Three proposed lower bounds for masses 3/2, 1 and 4 and charges −1, −1 and 5/4

In the 3D continuum (ħ = 1), three particles with masses 3/2, 1 and 4 and charges −1, −1 and 5/4 have
H = p₁²/3 + p₂²/2 + p₃²/8 + 1/r₁₂ − 5/(4r₁₃) − 5/(4r₂₃).
E is the bottom of the spectrum at zero total momentum.
Test these claims.
(a) Give each attracted particle half of p₃²/8, for reduced masses 24/19 and 8/9, and drop the repulsion: E ≥ −(24/19)·(5/4)²/2 − (8/9)·(5/4)²/2.
(b) p₃² = (p₁ + p₂)² ≤ 2p₁² + 2p₂² decouples the particles, with masses 6/7 and 2/3. Dropping the repulsion, E ≥ −(6/7)·(5/4)²/2 − (2/3)·(5/4)²/2.
(c) With reduced masses 12/11 and 0.8, the cross term p₁·p₂ vanishes for s orbitals and the repulsion is positive, so E ≥ −75/88 − 5/8.

Final and intermediate bounds are rounded outwards (lower ones down, upper ones up) unless marked otherwise, with their coefficients rounded in the safe direction and the masses around a fixed centre up. Gaps come from the printed bounds.

1. A trial state. Any state's mean energy bounds E from above. Put r₁₂ = x + y, r₁₃ = x + z, r₂₃ = y + z, with volume r₁₂r₁₃r₂₃ dx dy dz. For the weight exp(−αx − βy − γz), let Π = αβγ. In units of 1/Π³, the overlap (the integral of 1) is 2(α + β + γ)(αβ + αγ + βγ) − 4Π, and the integral of 1/r₁₂ is 2α²β² + (α + β + γ)Π. By parts, ψ = e^(−F) has ⟨p²⟩ = ⟨∇²F⟩/2. Take ψ = exp(−2r₁₃ − r₂₃/2).
ψ² has (α, β, γ) = (4, 1, 5), Π = 20 and overlap 2·10·29 − 4·20 = 500. 1/r₁₂ gives 2·4² + 200 = 232, 1/r₁₃ gives 2·20² + 200 = 1000 and 1/r₂₃ gives 2·5² + 200 = 250.
Then p₁² gives 2·1000 = 2000, p₂² gives (1/2)·250 = 125 and p₃² gives 2·1000 + (1/2)·250 = 2125. The kinetic energy is (1/3)·2000 + (1/2)·125 + (1/8)·2125 = 23875/24 and the net attraction is −232 + (5/4)·1000 + (5/4)·250 = 2661/2.
Multiplying the exponents by λ gives ⟨H⟩ ≤ 1.990λ² − 2.661λ. At λ ≈ 0.6686, E ≤ −2.661²/(4·1.990) ≤ −0.889.

2. A bound that holds. Since p₃² = (p₁ + p₂)² = 0.427p₁² − 427p₂²/573 + (1000/573)(0.573p₁ + p₂)², the kinetic energy is at least that of masses 1.30 and 1.23 around a fixed centre. Without 1/r₁₂ the ground state is exp(−13r₁₃/8 − 1.5375r₂₃), at −65/64 − 123/128 = −253/128, and the next level is 369/512 higher. The bare ground state has ⟨r₁₂⟩ = 3/(13/4) + 3/3.075 − (3·(13/8)² + 7·(13/8)·1.5375 + 3·1.5375²)/(2·3.1625³) ≤ 1.385, so by Cauchy–Schwarz 1/r₁₂ is at least 1/1.385 times its projector. That lifts this one state and leaves the next level where it is.
E ≥ −253/128 + min(1/1.385, 369/512) = −643/512 ≥ −1.256.

3. The claims.
(a) comes to −1.682 (rounded down), and is sound. The two atoms don't commute, but a sum of operators is at least the sum of their minima.
(b) comes to about −1.190, which the bounds here don't decide. The argument fails. That raises the kinetic energy, where a lower bound has to lower it.
(c) comes to −1.477 (rounded up). That's true, as E ≥ −1.256, but the argument fails. The term (1/4)p₁·p₂ takes both signs, and a correlated state can make it negative.

Result: −1.256 ≤ E ≤ −0.889. Relative to the trial state's total binding, 0.889, the gaps are 41.3% (Bazley) and 89.2% (claim (a)).